Bounds on the charge gap of 9,10-anthraquinodimethane in the Hubbard model

The molecule is C₁₆H₁₂, with the SMILES C=C1C2=CC=CC=C2C(=C)C2=CC=CC=C12. Its 16 carbons, numbered in that order, have one π orbital each, and the 18 bonds are 1–2–…–10, 11–12–13–14–15–16, 2–16, 3–8, 9–11 and 11–16. The Hamiltonian is H = −t Σ hᵢⱼ + U Σ nᵢ↑nᵢ↓, where hᵢⱼ = Σσ (c†ᵢσ cⱼσ + h.c.) hops along a bond. Here t = 1 and U = 3, so energies are in units of t.

E(N) is the lowest energy of this finite lattice model with N π electrons and any spin. We bound Δ = E(17) + E(15) − 2E(16), the model's ionization energy less its electron affinity.

Bounds are rounded outwards (lower ones down, upper ones up). Differences and percentages come from the printed numbers.

The Hückel levels are ±2.4989, ±2, ±1.6624, ±1.4959, ±1 (twice), ±0.7574 and ±0.4249, so 16 free electrons close a shell below a gap of 0.8498. The graph is bipartite, so particle–hole symmetry gives E(17) = E(15) + 3.

energy | N = 15 | N = 16 | N = 17 | second difference
free electrons | −21.2541 | −21.6790 | −21.2541 | 0.8498
least interaction energy | 0 | 0 | 3 | 3
best determinant found (upper bounds) | −11.238 | −10.457 | −8.238 | 1.438
matrix-product state (upper bounds) | −13.100 | −12.209 | −10.100 | 1.218

To prove Δ > 0, lower bounds on E(15) and E(17) must add up to more than 2×(−12.209) = −24.418. For each N we minimize ⟨H⟩ over moments for which ⟨A†B⟩ is a positive semidefinite matrix and ⟨A†(Σnᵢ − N)⟩ = 0, averaging over the four permutations of the atoms that preserve H, and verify the dual solution in interval arithmetic. For N = 15 and 17 every multiplet has a member with total Sᶻ = ½, so that is fixed too. Rung 0 draws A and B from 1, cᵢσ, nᵢ, nᵢ↑nᵢ↓, cᵢ↑cᵢ↓ and the spins Sᵢ, and each later rung adds a family, all together with adjoints, spin-rotated images and i ↔ j.

rung | added | most moments | seconds | E(15) ≥ | E(16) ≥ | E(17) ≥ | Δ ≥ | Δ ≤
0 | – | 463 | 0.9 | −21.255 | −21.680 | −18.255 | −15.092 | 20.160
1 | nᵢ↓cᵢ↑ on the 16 atoms | 663 | 1.3 | −14.417 | −13.341 | −11.417 | −1.416 | 3.482
2 | Sᶻᵢcⱼ↑ + S⁻ᵢcⱼ↓ on the 18 bonds | 1514 | 8.8 | −13.780 | −12.740 | −10.780 | −0.142 | 2.280
3 | Sᶻᵢcₖ↑ + S⁻ᵢcₖ↓ on the 26 pairs i, k two bonds apart | 3803 | 78 | −13.609 | −12.552 | −10.609 | 0.200 | 1.904

Rung 3 is the first to prove Δ > 0. By the last, 16 electrons are favoured over both 15 and 17 for every chemical potential between −12.209 + 13.609 = 1.400 and −10.609 + 12.209 = 1.600. The last brackets on the three energies are 0.509, 0.343 and 0.509 wide, which makes that on Δ 1.704 wide, or 140% of the trial states' |Δ|.

Rung 2 gives these bounds when it is told less about the sector.

rung 2 with | E(15) ≥ | E(16) ≥ | E(17) ≥ | Δ ≥ | Δ ≤
no condition on Sᶻ | −13.828 | −12.740 | −10.828 | −0.238 | 2.280
only ⟨Σnᵢ⟩ = N | −13.828 | −12.740 | −10.828 | −0.238 | 2.280

These are some of the last rung's uncertified moments, with the symmetry-averaged trial states' in brackets.

moment | N = 15 | N = 16 | N = 17
⟨n₁⟩ | 0.921 (0.891) | 1.000 (1.000) | 1.079 (1.109)
⟨n₂⟩ | 0.919 (0.893) | 1.000 (1.000) | 1.081 (1.107)
⟨n₃⟩ | 0.937 (0.938) | 1.000 (1.000) | 1.063 (1.062)
⟨n₄⟩ | 0.946 (0.963) | 1.000 (1.000) | 1.054 (1.037)
⟨n₅⟩ | 0.947 (0.957) | 1.000 (1.000) | 1.053 (1.043)
Σ⟨nᵢ↑nᵢ↓⟩ | 1.727 (1.964) | 2.174 (2.314) | 2.727 (2.964)

For other values of U rung 2 gives:

U | E(15) | E(16) | E(17) | Δ ≥ | trial Δ | Δ ≤
1 | [−18.141, −18.012] | [−18.049, −17.955] | [−17.141, −17.012] | 0.628 | 0.886 | 1.074
2 | [−15.683, −15.301] | [−15.092, −14.799] | [−13.683, −13.301] | 0.232 | 0.996 | 1.582
4 | [−12.323, −11.354] | [−10.899, −10.158] | [−8.323, −7.354] | −0.330 | 1.608 | 3.090
8 | [−8.976, −7.511] | [−6.623, −5.726] | [−0.976, 0.489] | 1.500 | 4.430 | 6.224
16 | [−6.478, −5.063] | [−3.555, −2.970] | [9.522, 10.937] | 8.984 | 11.814 | 12.984